Bounds on the charge dispersion of a superconducting island with Josephson energy −10 cos φ − cos 2φ − 4 cos 4φ

A superconducting island has H = 4(n − g)² + V in units of its charging energy e²/2C, with V = −10 cos φ − cos 2φ − 4 cos 4φ. The phase φ has period 2π, and n = −i d/dφ counts Cooper pairs, with no cut-off. The offset charge is g. Bound the charge dispersion, Δ, which is the ground energy at g = ½ minus that at g = 0.

Bounds, including derived ones, are rounded outwards (lower ones down, upper ones up). The relative width of Δ's interval comes from the printed numbers.

Gauging g away makes ψ periodic at g = 0 and antiperiodic at g = ½. Let E₀ be the lowest periodic level, and E₊ and E₋ the lowest even and odd antiperiodic ones, so that Δ = min(E₊, E₋) − E₀. In z = cos φ, V = −32z⁴ + 30z² − 10z − 3. Each of these states has the sign of a known function G, so μₜ = ∫zᵗ Gψ dφ are moments of a positive measure (Handy and Bessis). Write (H − E)Gh = GR, with primes for d/dz. Then ∫GRψ = 0 for h = zᵗ is their recursion, and their Hankel minors are nonnegative.
For E₀, with G = 1 and μ₀ = 1:
  R = (4z² − 4)h″ + 4zh′ + (−32z⁴ + 30z² − 10z − 3 − E)h
  −32μₜ₊₄ + 30μₜ₊₂ − 10μₜ₊₁ + [(4t² − 3) − E]μₜ − 4t(t − 1)μₜ₋₂ = 0
  μ₄ = (−3 − E − 10μ₁ + 30μ₂)/32
  μ₅ = (μ₁ − Eμ₁ − 10μ₂ + 30μ₃)/32
  μ₆ = (−173 − 15E − 150μ₁ + 658μ₂ − 16Eμ₂ − 160μ₃)/512
  μ₂μ₄ − μ₃² = (−3μ₂ − Eμ₂ − 10μ₁μ₂ + 30μ₂² − 32μ₃²)/32 ≥ 0
For E₊, with G = cos(φ/2) and μ₀ = 1:
  R = (4z² − 4)h″ + (8z − 4)h′ + (−32z⁴ + 30z² − 10z − 2 − E)h
  −32μₜ₊₄ + 30μₜ₊₂ − 10μₜ₊₁ + [2(2t² + 2t − 1) − E]μₜ − 4tμₜ₋₁ − 4t(t − 1)μₜ₋₂ = 0
  μ₄ = (−2 − E − 10μ₁ + 30μ₂)/32
  μ₅ = (−4 + 6μ₁ − Eμ₁ − 10μ₂ + 30μ₃)/32
  μ₆ = (−158 − 15E − 278μ₁ + 802μ₂ − 16Eμ₂ − 160μ₃)/512
  μ₂μ₄ − μ₃² = (−2μ₂ − Eμ₂ − 10μ₁μ₂ + 30μ₂² − 32μ₃²)/32 ≥ 0
For E₋, with G = sin(φ/2) and μ₀ = 1:
  R = (4z² − 4)h″ + (8z + 4)h′ + (−32z⁴ + 30z² − 10z − 2 − E)h
  −32μₜ₊₄ + 30μₜ₊₂ − 10μₜ₊₁ + [2(2t² + 2t − 1) − E]μₜ + 4tμₜ₋₁ − 4t(t − 1)μₜ₋₂ = 0
  μ₄ = (−2 − E − 10μ₁ + 30μ₂)/32
  μ₅ = (4 + 6μ₁ − Eμ₁ − 10μ₂ + 30μ₃)/32
  μ₆ = (−158 − 15E − 22μ₁ + 802μ₂ − 16Eμ₂ − 160μ₃)/512
  μ₂μ₄ − μ₃² = (−2μ₂ − Eμ₂ − 10μ₁μ₂ + 30μ₂² − 32μ₃²)/32 ≥ 0

An h with R > 0 contradicts this, and so excludes E. For G = 1 and E = −6.2,
  h = −z⁶ − 2z⁵ − z⁴ − 1.4z² − 4.6z − 2.9
  h′ = −6z⁵ − 10z⁴ − 4z³ − 2.8z − 4.6
  h″ = −30z⁴ − 40z³ − 12z² − 2.8
  R = 32z¹⁰ + 64z⁹ + 2z⁸ − 50z⁷ − 112.4z⁶ − 49.2z⁵ + 103.6z⁴ + 36z³ − 19.88z² − 4.12z + 1.92
R is positive for −1 < z < 1, with minimum 0.22 at z ≈ 0.925. Here h changes sign at z ≈ −0.856. Kept only where h < 0, so that hR < 0, the test function is a trial state of energy below E, so E₀ < −6.2.
For G = cos(φ/2) and E = −7.5,
  h = z⁴ + 0.6z + 1.2
  h′ = 4z³ + 0.6
  h″ = 12z²
  R = −32z⁸ + 30z⁶ − 29.2z⁵ + 47.1z⁴ + 2z³ − 18z² − 3.9z + 4.2
R is positive for −1 < z < 1. As h > 0 too, the local energy E + R/h exceeds E, and E₊ > −7.5 (Barta).
The table has the best bounds found as more moments are used, each with an exactly checked h. Diagonalization guides the search for E.

moments up to | E₀ | E₊ | E₋ | Δ | seconds
z⁴ | [−15.1, 11.4] | [−14.1, 12.3] | [−14.1, 12.3] | ≤ 27.4 | 0.1
z⁶ | [−11.1, −1.1] | [−10.2, −1.4] | [−2.9, 5.4] | ≤ 9.7 | 0.1
z⁸ | [−7.7, −4.5] | [−7.2, −5.2] | [0.4, 4.1] | ≤ 2.5 | 0.1
z¹⁰ | [−6.68, −6.28] | [−6.59, −6.34] | [2.40, 2.55] | ≤ 0.34 | 0.1
z¹² | [−6.509, −6.456] | [−6.488, −6.462] | [2.451, 2.511] | ≤ 0.047 | 0.1
z¹⁶ | [−6.48304, −6.48272] | [−6.47601, −6.47587] | [2.48468, 2.48501] | [0.00671, 0.00717] | 0.2
z²⁰ | [−6.48287987, −6.48287898] | [−6.47594289, −6.47594255] | [2.48485939, 2.48486027] | [0.00693609, 0.00693732] | 0.4

The last interval for Δ has a width of 1.8×10⁻⁴ times its midpoint. At g = ½ the ground state is even about φ = 0 in this gauge, and the first excitation energy lies in [8.96080194, 8.96080316].

The same method gives Δ as the capacitance is scaled, with V and the unit of energy kept.

factor | Δ
0.5 | [0.13497, 0.13509]
1 | [0.00693609, 0.00693732]
2 | [0.000084225, 0.000084252]
3 | [0.00000249157, 0.00000249203]